Two-electron density-matrix bounds for TlO at 2.5 Å, (7e, 7o)

The bond is stretched from 2.05 to 2.5 Å. H is the Coulomb Hamiltonian of 7 electrons in the 7 natural orbitals of a ²B₂ CASSCF/def2-SVP (core potential on Tl) solution, with 11 inner orbitals (6 a₁, 1 a₂, 2 b₁, 2 b₂) kept full. This finite model is defined by its integrals in double precision, and its lower bounds say nothing about the continuum.

Orbitals (C2v labels; main atomic weights; outer means beyond the valence shells):
1 (a₁): O 2sσ
2 (b₁): O 2pπ
3 (a₁): σ; O 2p 78%, Tl 6p 16%
4 (b₂): O 2pπ
5 (a₁): σ*; Tl 6p 52%, O 2p 11%, non-valence 32%
6 (b₁), 7 (b₂): outer O pπ

The determinant Φ with occupations |2221000⟩ and unpaired spins up lies at −246.2533 hartree. E is H's lowest doublet eigenvalue, in millihartree (mEh) from there, and −E will be called the correlation energy. How closely does each positivity condition bound E, and what does it forbid?

Energy bounds are rounded outwards (lower ones down, upper ones up). The gaps and percentages that follow come from the printed numbers, and are rounded down where marked ≥.

⟨H⟩ is linear in the one- and two-electron density matrices (the moments), so its minimum under conditions that every state obeys is a lower bound, here certified in interval arithmetic. The minimizing moments are called the optimum. With annihilators a, occupations n = a†a and their total N, ⟨B†B⟩ ≥ 0 for any linear combination B of monomials aa (D), a†a† (Q) or a†a (G). For aaa (T1) or a†aa (T2), the three-electron terms cancel in ⟨B†B + BB†⟩ ≥ 0. With S_z = S = 1/2, the sum rules are ⟨X(N↑ − 4)⟩ = ⟨X(N↓ − 3)⟩ = ⟨XS₊⟩ = 0 for X = 1 or a†a. They fix 6 ↑↑, 12 ↑↓ and 3 ↓↓ electron pairs, and 3, 12 and 6 hole pairs. The 503 distinct moments fill blocks of these sizes.
operators | A₁ | A₂ | B₁ | B₂
D, Q, ΔS_z = 0 | 17 | 8 | 12 | 12
D, Q, ΔS_z = ±1 | 5 | 4 | 6 | 6
G, ΔS_z = 0 | 34 | 16 | 24 | 24
G, ΔS_z = ±1 | 17 | 8 | 12 | 12
T1, ΔS_z = ±1/2 | 39 | 36 | 36 | 36
T1, ΔS_z = ±3/2 | 7 | 12 | 8 | 8
T2, ΔS_z = ±1/2 | 138 | 108 | 122 | 122
T2, ΔS_z = ±3/2 | 39 | 36 | 36 | 36

H couples Φ by V = 174 mEh to a function with occupations |2201200⟩ that lies Δ = 1344 above it, so those two alone reach about Δ/2 − √(V² + Δ²/4) = −22. Full CI (196 ²B₂ functions) gives a state Ψ with the leading weights |2221000⟩ 0.962, |2201200⟩ 0.010, |2111110⟩ 0.010, |2021020⟩ 0.0046, |2210101⟩ 0.0042, |2120011⟩ 0.0036 and occupations 1.998, 1.974, 1.961, 0.992, 0.039, 0.025, 0.009. Another doublet lies only about 3.0 mEh higher, so an optimum may resemble a mixture of states more than Ψ. Ψ proves E ≤ −79.298 and is numerically exact, so a lower bound's gap to that is its own slack. Among cheaper upper bounds, CISD (44 functions) gives −76.4, CISDT (115 functions) gives −77.2 and CISDTQ (177 functions) gives −79.250, with excitations counted by orbital occupations.

In the ladder, Pauli caps each spin orbital at one electron. An eigenvalue is the least value of a condition's mean square over B with coefficients of norm 1, and the last column has those below −10⁻⁵ of the next two conditions, at each optimum.
conditions | E ≥ | gap | gap over −E | seconds | eigenvalues
D | −3445 | 3365.702 | 4244% | 0.1 | Q −1.5, G −3.6
D+Pauli | −1971 | 1891.702 | 2386% | 0.1 | Q −0.90, G −3.2
DQ | −425 | 345.702 | 436% | 0.2 | G −0.68, T1 −0.17
DG | −97.09 | 17.792 | 22% | 0.3 | Q −0.023, T1 −0.020
DQG | −86.68 | 7.382 | 9.3% | 0.4 | T1 −0.0048, T2 −0.0059
DQG+T1 | −83.01 | 3.712 | 4.7% | 0.8 | T2 −0.0017
DQG+T2 | −79.587 | 0.289 | 0.36% | 3.1 | T1 −0.00010
DQG+T1+T2 | −79.583 | 0.285 | 0.36% | 3.7 | –

D alone lets orbital 1 [O 2sσ] hold 3.32 electrons, and Pauli closes 44% of the D gap.

The D+Pauli optimum violates Q, for example on orbitals 2, 4 [O 2pπ]. For B = a†₂↑a†₄↑, B†B = (1−n₂↑)(1−n₄↑) = 1 − n₂↑ − n₄↑ + n₂↑n₄↑ has the mean 0.002 in Ψ, but −0.720 in that optimum. In all, Q closes 82% of the D+Pauli gap. Imposing this inequality alone gains next to nothing. All of Q on these 2 orbitals gives E ≥ −1898, or 4.7% of the gain from Q.

The DQ optimum violates G, for example on orbital 1 [O 2sσ]. For B = a†₁↑a₁↓, B†B = (1−n₁↑)n₁↓ = n₁↓ − n₁↑n₁↓ has the rounded mean 0.000 in Ψ, but −0.057 in that optimum. In all, G closes 98% of the DQ gap. Imposing this inequality alone gives E ≥ −406, or 5.6% of the gain from G.

The DG optimum violates Q, for example on orbitals 1 [O 2sσ], 3 [σ] and 5 [σ*]. Take B₁ = a†₅↑a†₅↓, B₂ = a†₃↑a†₃↓ and B₃ = a†₁↑a†₁↓.
rounded mean of | Ψ | DG
B₁†B₁ = (1−n₅↑)(1−n₅↓) = 1 − n₅↑ − n₅↓ + n₅↑n₅↓ | 0.972 | 0.970
B₂†B₂ = (1−n₃↑)(1−n₃↓) = 1 − n₃↑ − n₃↓ + n₃↑n₃↓ | 0.011 | 0.015
B₃†B₃ = (1−n₁↑)(1−n₁↓) = 1 − n₁↑ − n₁↓ + n₁↑n₁↓ | 0.001 | 0.004
B₁†B₂ = a₅↓a₅↑a†₃↑a†₃↓ = a†₃↑a†₃↓a₅↓a₅↑ | −0.102 | −0.120
B₁†B₃ = a₅↓a₅↑a†₁↑a†₁↓ = a†₁↑a†₁↓a₅↓a₅↑ | −0.011 | −0.048
B₂†B₃ = a₃↓a₃↑a†₁↑a†₁↓ = a†₁↑a†₁↓a₃↓a₃↑ | 0.001 | −0.002
For B = B₁ + 5B₂ + 4B₃, the last column gives ⟨B†B⟩ = 0.970 + 25×0.015 + 16×0.004 − 10×0.120 − 8×0.048 − 40×0.002 = −0.255, against 0.195 in Ψ. In all, Q closes 59% of the DG gap. Imposing this 3×3 block alone gives E ≥ −96.42, or 6.4% of the gain from Q. All of Q on these 3 orbitals gives E ≥ −95.72, or 13% of that gain.

The DQG optimum violates T1, for example on orbitals 4 [O 2pπ] and 7 [outer O pπ]. For B = a₇↑a₄↓a₄↑ (braces are anticommutators), {B†, B} = n₄↑n₄↓n₇↑ + (1−n₄↑)(1−n₄↓)(1−n₇↑) = 1 − n₄↑ − n₄↓ − n₇↑ + n₄↑n₄↓ + n₄↑n₇↑ + n₄↓n₇↑ has the mean 0.0008 in Ψ, but −0.0016 in that optimum. In all, T1 closes 50% of the DQG gap. Imposing this inequality alone gives E ≥ −86.63, or 1.4% of the gain from T1. All of T1 on these 2 orbitals gives E ≥ −86.63, or 1.4% of that gain.

The DQG optimum violates T2, for example on orbitals 3 [σ], 4 [O 2pπ] and 5 [σ*]. For B = a†₄↓a₅↑a₃↑, {B†, B} = n₃↑(1−n₄↓)n₅↑ + (1−n₃↑)n₄↓(1−n₅↑) = n₄↓ − n₃↑n₄↓ + n₃↑n₅↑ − n₄↓n₅↑ has the mean 0.0007 in Ψ, but −0.0012 in that optimum. In all, T2 closes 96% of the DQG gap. Imposing this inequality alone gains next to nothing. All of T2 on these 3 orbitals gives E ≥ −86.66, or 0.3% of the gain from T2.

The DQG+T1 optimum violates T2, for example on orbitals 1 [O 2sσ] and 6 [outer O pπ]. For B = a†₁↑a₆↓a₁↓, {B†, B} = (1−n₁↑)n₁↓n₆↓ + n₁↑(1−n₁↓)(1−n₆↓) = n₁↑ − n₁↑n₁↓ − n₁↑n₆↓ + n₁↓n₆↓ has the mean 0.00007 in Ψ, but −0.00018 in that optimum. In all, T2 closes 92% of the DQG+T1 gap. Imposing this inequality alone gains next to nothing. All of T2 on these 2 orbitals gains next to nothing.

The optima's moments, here and above, are uncertified. In this selection, n with no arrow counts both spins, and S is an orbital's spin.
rounded mean of | Ψ | DQG+T1+T2 | DQG+T1 | DQG | DQ
n₁ | 1.998 | 1.998 | 1.996 | 1.995 | 1.870
n₂ | 1.974 | 1.970 | 1.793 | 1.645 | 1.557
n₃ | 1.961 | 1.961 | 1.955 | 1.949 | 1.680
n₄ | 0.992 | 0.997 | 1.176 | 1.328 | 1.462
n₅ | 0.039 | 0.040 | 0.042 | 0.045 | 0.177
n₆ | 0.025 | 0.026 | 0.024 | 0.023 | 0.132
n₇ | 0.009 | 0.009 | 0.013 | 0.016 | 0.120
a†₅↑a†₅↓a₃↓a₃↑ | −0.102 | −0.103 | −0.108 | −0.113 | −0.248
a†₆↑a†₆↓a₂↓a₂↑ | −0.069 | −0.069 | −0.063 | −0.056 | −0.215
a†₅↑a†₅↓a₂↓a₂↑ | −0.012 | −0.012 | −0.010 | −0.015 | 0.001
S₂·S₆ | −0.010 | −0.009 | −0.008 | −0.006 | −0.002

So −79.583 ≤ E ≤ −79.298. CISD provably holds at least 76.4/86.68 ≥ 88.1% of the correlation energy by DQG, and 76.4/79.583 ≥ 96.0% by DQG+T1+T2.